Casimir inequalities for the spin-½ Heisenberg four-leg tube

Each cell n ∈ ℤ has spins aₙ, bₙ, cₙ and dₙ of length ½ (ħ = 1), and

H = Σₙ [4 (aₙ·aₙ₊₁ + bₙ·bₙ₊₁ + cₙ·cₙ₊₁ + dₙ·dₙ₊₁) + 3 (aₙ·bₙ + aₙ·cₙ + bₙ·dₙ + cₙ·dₙ)].

Bound the ground-state energy per cell, e, in exact rationals by adding angular momenta.

Bounds and percentage ranges are rounded outwards (lower ends down, upper ends up), but a fraction's decimal after ≈ is rounded to the nearest. The gap and percentages come from the printed bounds.

Averaged over n, let x = ⟨aₙ·aₙ₊₁ + bₙ·bₙ₊₁ + cₙ·cₙ₊₁ + dₙ·dₙ₊₁⟩/4 and y = ⟨aₙ·bₙ + aₙ·cₙ + bₙ·dₙ + cₙ·dₙ⟩/4, so that e = 16x + 12y. A block here is two groups of spins, with one coupling inside each and one between them. The pairs in a group of total length A add up to [A(A + 1) − Σs(s + 1)]/2, and groups of lengths A ≥ B have a scalar product in [−B(A + 1), AB]. A block's lowest level, averaged over its images under the lattice's symmetries, is a linear inequality on the means, and a linear program combines these.

Single bonds give x ≥ −3/4 and y ≥ −3/4, so e ≥ −12 − 9 = −21.

Blocks of three spins:
- a₂·(a₁ + a₃) ≥ −½×(1 + 1), so x ≥ −1/2 (the last optimum had −3/4).
- a₁·(b₁ + a₂) ≥ −½×(1 + 1), so x + y ≥ −1 (was −3/2).
Then e = 4x + 12(x + y) ≥ −2 − 12 = −14. An optimal point is x = −1/2, y = −1/2.

Blocks of four spins:
- a₁·(b₁ + c₁ + a₂) ≥ −½×(3/2 + 1), so x + 2y ≥ −5/4 (was −3/2).
- a₂·(a₁ + b₂ + a₃) ≥ −½×(3/2 + 1), so 2x + y ≥ −5/4 (was −3/2).
Then e = (8/3)(x + 2y) + (20/3)(2x + y) ≥ −10/3 − 25/3 = −35/3 ≈ −11.6667. An optimal point is x = −5/12, y = −5/12.

Blocks of five spins:
- a₂·(a₁ + b₂ + c₂ + a₃) ≥ −½×(2 + 1), so x + y ≥ −3/4 (was −5/6).
Then e = 8(x + y) + 4(2x + y) ≥ −6 − 5 = −11. An optimal point is x = −1/2, y = −1/4. Such blocks of six gain nothing in x and y alone.

All two-group blocks of up to six among nine consecutive spins (ordered a₁, b₁, c₁, d₁, a₂, …), with 8 unknowns, stay at −11.

From above, take products of blocks in which two groups at full length are coupled to their least total spin. The projection theorem gives the moments, and a bond between blocks has their product. Periods of 1 and 2 cells were searched.
- Single spins, repeated every two cells: point a₁, d₁, b₂, c₂ up and b₁, c₁, a₂, d₂ down. Then x = −1/4 and y = −1/4, so e ≤ −7.
- Pairs: nothing lower was found.
- Up to four spins, repeated every two cells: couple b₁ + c₁ + a₂ (spin 3/2) with a₁ to total spin 1, pointing up, so that, for example, ⟨a₁·b₁⟩ = −5/12, ⟨bᶻ₁⟩ = 5/12 and ⟨aᶻ₁⟩ = −1/4; likewise d₁ + b₂ + c₂ with d₂, pointing down. Then x = (−2×5/12 − 2×5/48 − 4×25/144)/8 = −125/576 and y = (−4×5/12 − 4×25/144)/8 = −85/288, so e ≤ −505/72 ≈ −7.0139.

Numerically, weighted clusters of 13 spins certify e ≥ −10.156 (0.8 s for the best cluster tried), and a matrix-product state of bond dimension 32 certifies e ≤ −9.532 (2 s). The gap between the rational bounds −11 and −505/72 is 3.99, about 42% of |e| ≈ 9.532. By the numerical bounds, the rational lower bound's own error is 21 to 37% of that gap.

The matrix-product state has x = −0.3543 and y = −0.3220 (uncertified). Its excess over −11, which includes its own error, is the sum of each inequality's slack times its multiplier:

inequality | slack | multiplier | product
x + y ≥ −3/4 | 0.0737 | 8 | 0.5896
2x + y ≥ −5/4 | 0.2194 | 4 | 0.8776

These products, from the rounded means, add up to 1.4672.

With coupling J on the y bonds, e = 16x + 4Jy. Other blocks then matter too:
- a₁·(b₁ + c₁) ≥ −½×(1 + 1), so y ≥ −1/2.

J | optimal x, y | e ≥
0 to 4 | −1/2, −1/4 | −8 − J
4 to 16 | −1/4, −1/2 | −4 − 2J